Energy bounds for the spin-½ transverse-field Ising chain with correlated random bonds

An infinite chain has spins Sₙ of length ½ (ħ = 1). A bond of type A adds −0.5 SˣₙSˣₙ₊₁ to H, and one of type B adds −SˣₙSˣₙ₊₁. Each site adds −0.25 Sᶻₙ. The letters form a Markov chain: A follows A with probability 1/3, and follows B with probability 3/4. Bound the ground-state energy per site, e.

Bounds are rounded outwards (lower ones down, upper ones up). Gaps come from the printed bounds.

A and B have frequencies 9/17 and 8/17. Share each term equally among the windows of three spins that hold it. H is the sum of the windows' operators, so e is at least the mean of their lowest levels.

bonds | frequency | operator | lowest level
AA | 3/17 | −0.25 Sˣ₁Sˣ₂ − 0.25 Sˣ₂Sˣ₃ − (1/12) Sᶻ₁ − (1/12) Sᶻ₂ − (1/12) Sᶻ₃ | −0.1698
AB | 6/17 | −0.25 Sˣ₁Sˣ₂ − 0.5 Sˣ₂Sˣ₃ − (1/12) Sᶻ₁ − (1/12) Sᶻ₂ − (1/12) Sᶻ₃ | −0.2192
BA | 6/17 | −0.5 Sˣ₁Sˣ₂ − 0.25 Sˣ₂Sˣ₃ − (1/12) Sᶻ₁ − (1/12) Sᶻ₂ − (1/12) Sᶻ₃ | −0.2192
BB | 2/17 | −0.5 Sˣ₁Sˣ₂ − 0.5 Sˣ₂Sˣ₃ − (1/12) Sᶻ₁ − (1/12) Sᶻ₂ − (1/12) Sᶻ₃ | −0.2715

So e ≥ −0.2167.

From above, cut the chain into blocks in symmetrized ground states, so that cut bonds average to zero. For example, open blocks have ground energies −0.280 for A, −0.354 for B, −0.595 for AAA, −0.675 for AAB, −0.679 for ABA, −0.766 for ABB, −0.757 for BAB and −0.857 for BBB. Cuts chosen from left to right, each after seeing the bonds of the longest allowed block and the next bond, give e ≤ −0.165 for blocks of up to 2 spins, −0.185 for 4, −0.191 for 6, −0.195 for 8 and −0.1975 for 10.

In the optimized lower bounds below, each window may pass to the next any operator on their common spins, which can beat the shares printed above. A gap is the distance to −0.1975, as a fraction of |e| ≈ 0.1975.

spins | words | equal shares | gap | optimized | gap | time
3 | 4 | −0.2167 | 9.7% | −0.213 | 7.8% | 0.1 s
4 | 8 | −0.214 | 8.4% | −0.210 | 6.3% | 0.4 s
5 | 16 | −0.212 | 7.3% | −0.209 | 5.8% | 1 s
6 | 32 | −0.211 | 6.8% | −0.2075 | 5.1% | 22 s

Hence −0.2075 ≤ e ≤ −0.1975. The lower bound comes from the optimized windows of six spins in this table, by a separate certificate that is not printed. As an uncertified estimate, a matrix-product state on a typical sample of 1500 bonds has −0.207 per site.